Interstitial ordering on the triangular lattice, with a hard core, V₄, V₅ and V₆

The infinite triangular lattice consists of the integer points (x, y), with metric R² = x² + xy + y². Each site has an occupation n = 0 or 1, and H = Σ V nᵢnⱼ, counting each pair once, with couplings labelled by symmetry class. No two particles may form a pair of class 1, 2 or 3. The particles model guest atoms in one gallery of a layered host, ignoring any lower symmetry of the host.

class | R² | example | pairs per site
1 | 1 | (0,0) to (1,0) | 3
2 | 3 | (0,0) to (1,1) | 3
3 | 4 | (0,0) to (2,0) | 3
4 | 7 | (0,0) to (2,1) | 6
5 | 9 | (0,0) to (3,0) | 3
6 | 12 | (0,0) to (2,2) | 3

Bound the least energy per site E₀ at each filling θ from 0 to close packing, for (V₄, V₅, V₆) = (6, 5, −1), (10, −5, −7), (5, 5, 1), (10, 7, 4), (12, 9, 1), (5, 3, 1) and (3, 1, 1).

With spatial averages θ = ⟨n⟩ and P = ⟨nᵢnⱼ⟩, the energy per site is E = 6V₄P₄ + 3V₅P₅ + 3V₆P₆. An inequality that holds in every state of a small cluster can be averaged over all the cluster's symmetry images. That makes it a linear constraint on these moments in any configuration, periodic or not. Below, a, b, c, … are the values on a cluster's sites, in order, and brackets give the classes of their pairs. Coexisting domains of two structures attain the chord between their points (θ, E). Kanamori's method proves a chord to be E₀ by writing E minus the chord as a sum of nonnegative terms.

For (6, 5, −1), E = 36P₄ + 15P₅ − 3P₆. A search of periodic cells suggests these structures, with moments (θ, P₄, P₅, P₆):
I: the empty lattice; (0, 0, 0, 0); E = 0
II: particles only at (0,0), with periods (2,2), (−2,4) (12-site 2√3×2√3 cell); (1/12, 0, 0, 1/12); E = −1/4
III: particles only where 2x − y ≡ 0 mod 8 (8-site cell); (1/8, 1/24, 0, 1/24); E = 11/8
IV: particles only where 2x − y ≡ 0 mod 7 (7-site √7×√7 cell); (1/7, 1/14, 0, 0); E = 18/7

On the 4-site cluster a (0,0), b (1,0), c (0,1), d (2,2) [ab, ac, bc excluded; bd, cd in class 4; ad in 6], the integer N = a+b+c−d has ⟨N⟩ = 2θ and ⟨N²⟩ = 4θ − 4P₄ − 2P₆, so N(N−1) ≥ 0 gives L₁ = θ − 2P₄ − P₆ ≥ 0.
Chord I–II is exact, as E + 3θ = 3L₁ + 42P₄ + 15P₅ ≥ 0.
On the 12-site cluster a (0,−1), b (1,−1), c (2,−1), d (−1,0), e (0,0), f (1,0), g (2,0), k (−1,1), l (0,1), m (1,1), o (−1,2), p (0,2) [51 pairs excluded; ag, am, ao, bo, bp, cd, ck, cp, dm, dp, gk, go in 4; ap, co, dg in 5], N = a+b+c+d+e+f+g+k+l+m+o+p has ⟨N⟩ = 12θ and ⟨N²⟩ = 12θ + 24P₄ + 6P₅, so (N−1)(N−2) ≥ 0 gives L₂ = 1 − 12θ + 12P₄ + 3P₅ ≥ 0.
Chord II–III is exact, as E − (39θ − 7/2) = 3L₁ + (7/2)L₂ + (9/2)P₅ ≥ 0.
On a (1,−1), b (2,−1), c (0,0), d (1,0), e (2,0), f (0,1), g (1,1), k (2,1), l (0,2), m (1,2) [ab, ac, ad, ae, af, ag, bc, bd, be, bf, bg, bk, cd, ce, cf, cg, cl, de, df, dg, dk, dl, dm, ef, eg, ek, el, em, fg, fk, fl, fm, gk, gl, gm, kl, km, lm excluded; ak, al, bl, bm, ck, cm in 4; am in 5], N = a+b+c+d+e+f+g+k+l+m has ⟨N⟩ = 10θ and ⟨N²⟩ = 10θ + 12P₄ + 2P₅, so (N−1)(N−2) ≥ 0 gives L₃ = 1 − 10θ + 6P₄ + P₅ ≥ 0.
Chord III–IV is exact, as E − (67θ − 7) = 3L₁ + 7L₃ + 8P₅ ≥ 0.
On a (1,−1), b (0,0), c (3,0), d (0,1) [ab, ad, bd excluded; ac, cd in 4; bc in 5], N = a+b−c+d has ⟨N⟩ = 2θ and ⟨N²⟩ = 4θ − 4P₄ − 2P₅, so N(N−1) ≥ 0 gives L₄ = θ − 2P₄ − P₅ ≥ 0.
Also 1/7 − θ = (1/7)L₃ + (3/7)L₄ + (2/7)P₅, so IV is close-packed.

So at chemical potential μ the ground state has θ = 1/12 for −3 < μ < 39 and θ = 1/8 for 39 < μ < 67. A linear program at fixed θ also bounds E₀, starting from the range that the one-site moment leaves each term alone (Fréchet's inequalities). The table gives its bound at the θ of II, III and IV as larger clusters are admitted, and the worst gap there, relative to |E| = 18/7 of IV.

θ | 1/12 | 1/8 | 1/7 | gap
each term alone (Fréchet) | −1/4 | −3/8 | −3/7 | 117%
plus L on ≤ 4 sites | −1/4 | −3/8 | −3/7 | 117%
plus L on ≤ 10 sites | −1/4 | 11/8 | 18/7 | 0
plus L on ≤ 12 sites | −1/4 | 11/8 | 18/7 | 0

For (10, −5, −7), E = 60P₄ − 15P₅ − 21P₆. The candidates are:
I: θ = 0, E = 0
II: θ = 1/12, E = −7/4
V: particles only at (0,0), with periods (3,0), (0,3) (9-site 3×3 cell); (1/9, 0, 1/9, 0); E = −5/3
IV: θ = 1/7, E = 30/7

On a (2,−3), b (0,0), c (1,0), d (2,0), e (0,1) [bc, bd, be, cd, ce, de excluded; ab, ac in 4; ad in 5; ae in 6], N = b+c+d+e−a has ⟨N⟩ = 3θ and ⟨N²⟩ = 5θ − 4P₄ − 2P₅ − 2P₆, so N(N−1) ≥ 0 gives L₅ = θ − 2P₄ − P₅ − P₆ ≥ 0.
Chord I–II is exact, as E + 21θ = 21L₅ + 102P₄ + 6P₅ ≥ 0.
Chord II–V is exact, as E − (3θ − 2) = 2L₂ + 21L₅ + 78P₄ ≥ 0.
Chord V–IV is exact, as E − ((375/2)θ − 45/2) = (45/2)L₃ + (75/2)L₅ + (33/2)P₆ ≥ 0.
So θ = 1/12 for −21 < μ < 3 and θ = 1/9 for 3 < μ < 375/2. At θ = 1/7 the linear program's bound, with Fréchet's inequalities always kept, drops from 30/7 to 15/7 without L₃. No other single L matters there.

For (5, 5, 1), E = 30P₄ + 15P₅ + 3P₆. The candidates are:
I: θ = 0, E = 0
VI: particles only where 3x − y ≡ 0 mod 13 (13-site √13×√13 cell); (1/13, 0, 0, 0); E = 0
VII: particles only where 2x − y ≡ 0 mod 10 (10-site cell); (1/10, 1/60, 0, 1/30); E = 3/5
III: θ = 1/8, E = 11/8
IV: θ = 1/7, E = 15/7

Chord I–VI is exact, as E = 30P₄ + 15P₅ + 3P₆ ≥ 0.
On a (2,−1), b (0,0), c (1,0), d (2,0), e (3,0), f (0,1), g (1,1), k (2,1), l (−1,2), m (0,2), o (1,2), p (2,2), r (0,3) [57 pairs excluded; am, ao, bk, bo, cp, cr, dl, dr, ef, em, fp, kl in 4; al, ap, be, br, er, lp in 5; ar, bp, el in 6], N = a+b+c+d+e+f+g+k+l+m+o+p+r has ⟨N⟩ = 13θ and ⟨N²⟩ = 13θ + 24P₄ + 12P₅ + 6P₆, so (N−1)(N−2) ≥ 0 gives L₆ = 1 − 13θ + 12P₄ + 6P₅ + 3P₆ ≥ 0.
On a (0,−1), b (1,−1), c (2,−1), d (3,−1), e (−1,0), f (0,0), g (1,0), k (2,0), l (−1,1), m (0,1), o (1,1), p (2,1), r (−1,2), s (0,2), t (1,2), add these lines, whose means follow the arrows:
  −(a + b + c + f + g + k + l + m + o + p + r + s + t) → −13θ
  ak + ao + ar + bp + br + bs + cl + cs + ct + dt + fp + ft + kl + kr + lt + pr → 16P₄
  as + bt + cr + ds + lp → 5P₅
  ap → P₆
  at − de → 0, in a further class 7, with R² = 13
Over 64 allowed states the least sum is −1, so L₇ = 1 − 13θ + 16P₄ + 5P₅ + P₆ ≥ 0.
Chord VI–VII is exact, as E − (26θ − 2) = (1/2)L₆ + (3/2)L₇ + (9/2)P₅ ≥ 0.
Chord VII–III is exact, as E − (31θ − 5/2) = (3/2)L₂ + L₆ + (9/2)P₅ ≥ 0.
Chord III–IV is exact, as E − (43θ − 4) = 3L₃ + L₆ + 6P₅ ≥ 0.
So θ = 1/13 for 0 < μ < 26, θ = 1/10 for 26 < μ < 31 and θ = 1/8 for 31 < μ < 43.

For (10, 7, 4), E = 60P₄ + 21P₅ + 12P₆. The candidates are:
I: θ = 0, E = 0
VI: θ = 1/13, E = 0
VIII: particles only where 2x − y ≡ 0 mod 9 (9-site cell); (1/9, 1/54, 1/27, 0); E = 17/9
IV: θ = 1/7, E = 30/7

Chord I–VI is exact, as E = 60P₄ + 21P₅ + 12P₆ ≥ 0.
On the sites of L₇, add:
  −(a + b + c + f + g + k + l + m + o + p + r + s + t) → −13θ
  ak + ao + ar + bp + br + bs + cl + cs + ct + es + fp + ft + kl + kr + lt + pr → 16P₄
  as + bt + cr + lp → 4P₅
  ap + et → 2P₆
  at − de → 0, in class 7
Over 64 allowed states the least sum is −1, so L₈ = 1 − 13θ + 16P₄ + 4P₅ + 2P₆ ≥ 0.
Chord VI–VIII is exact, as E − ((221/4)θ − 17/4) = 2L₆ + (9/4)L₈ + (3/2)P₆ ≥ 0.
On a (2,−1), b (0,0), c (1,0), d (2,0), e (3,0), f (0,1), g (1,1), k (2,1), l (0,2), m (1,2), o (2,2) [44 pairs excluded; al, am, bk, bm, co, ef, el, fo in 4; ao, be in 5; bo in 6], N = a+b+c+d+e+f+g+k+l+m+o has ⟨N⟩ = 11θ and ⟨N²⟩ = 11θ + 16P₄ + 4P₅ + 2P₆, so (N−1)(N−2) ≥ 0 gives L₉ = 1 − 11θ + 8P₄ + 2P₅ + P₆ ≥ 0.
Chord VIII–IV is exact, as E − ((151/2)θ − 13/2) = 2L₆ + (9/2)L₉ + (3/2)P₆ ≥ 0.
So θ = 1/13 for 0 < μ < 221/4 and θ = 1/9 for 221/4 < μ < 151/2.

For (12, 9, 1), E = 72P₄ + 27P₅ + 3P₆. The candidates are:
I: θ = 0, E = 0
VI: θ = 1/13, E = 0
II: θ = 1/12, E = 1/4
VII: θ = 1/10, E = 13/10
III: θ = 1/8, E = 25/8
IV: θ = 1/7, E = 36/7

Chord I–VI is exact, as E = 72P₄ + 27P₅ + 3P₆ ≥ 0.
Chord VI–II is exact, as E − (39θ − 3) = 3L₇ + 24P₄ + 12P₅ ≥ 0.
Chord II–VII is exact, as E − (63θ − 5) = 2L₂ + 3L₇ + 6P₅ ≥ 0.
Chord VII–III is exact, as E − (73θ − 6) = 5L₂ + L₆ + 6P₅ ≥ 0.
Chord III–IV is exact, as E − (113θ − 11) = 10L₃ + L₆ + 11P₅ ≥ 0.
So θ = 1/13 for 0 < μ < 39, θ = 1/12 for 39 < μ < 63, θ = 1/10 for 63 < μ < 73 and θ = 1/8 for 73 < μ < 113.

For (5, 3, 1), E = 30P₄ + 9P₅ + 3P₆. The candidates are:
I: θ = 0, E = 0
VI: θ = 1/13, E = 0
VIII: θ = 1/9, E = 8/9
III: θ = 1/8, E = 11/8
IV: θ = 1/7, E = 15/7

Chord I–VI is exact, as E = 30P₄ + 9P₅ + 3P₆ ≥ 0.
On a (1,−1), b (2,−1), c (3,−1), d (0,0), e (1,0), f (2,0), g (3,0), k (−1,1), l (0,1), m (1,1), o (2,1), p (3,1), r (−1,2), s (0,2), t (1,2), u (2,2), v (−1,3), w (0,3), β (1,3), add:
  −(a + c + k + p + v + β) − 2(b + d + g + r + u + w) − 3(e + f + l + m + o + s + t) → −39θ
  2(bs + bt + do + dt + eu + ew + fr + fw + gl + gs + lu + or) + ag + ao + ar + as + bk + bp + cd + cl + ct + cu + dv + ep + ev + fk + fβ + gβ + kt + kw + lβ + ov + ps + pw + rβ + uv → 48P₄
  at + br + bu + cs + dg + dw + eβ + fv + gw + ko + lp + ru → 12P₅
  bw + du + gr → 3P₆
Over 153 allowed states the least sum is −3, so L₁₀ = 1 − 13θ + 16P₄ + 4P₅ + P₆ ≥ 0.
Chord VI–VIII is exact, as E − (26θ − 2) = (1/2)L₆ + (3/2)L₁₀ ≥ 0.
Chord VIII–III is exact, as E − (35θ − 3) = L₂ + (1/2)L₆ + (3/2)L₉ ≥ 0.
Chord III–IV is exact, as E − (43θ − 4) = 3L₃ + L₆ ≥ 0.
So θ = 1/13 for 0 < μ < 26, θ = 1/9 for 26 < μ < 35 and θ = 1/8 for 35 < μ < 43.

For (3, 1, 1), E = 18P₄ + 3P₅ + 3P₆. The candidates are:
I: θ = 0, E = 0
VI: θ = 1/13, E = 0
V: θ = 1/9, E = 1/3
IV: θ = 1/7, E = 9/7

Chord I–VI is exact, as E = 18P₄ + 3P₅ + 3P₆ ≥ 0.
Chord VI–V is exact, as E − ((39/4)θ − 3/4) = (3/4)L₁₀ + 6P₄ + (9/4)P₆ ≥ 0.
Chord V–IV is exact, as E − (30θ − 3) = 3L₃ + 3P₆ ≥ 0.
So θ = 1/13 for 0 < μ < 39/4 and θ = 1/9 for 39/4 < μ < 30.

The searches whose results were kept took 0.4 s, with candidate clusters and inequalities already listed.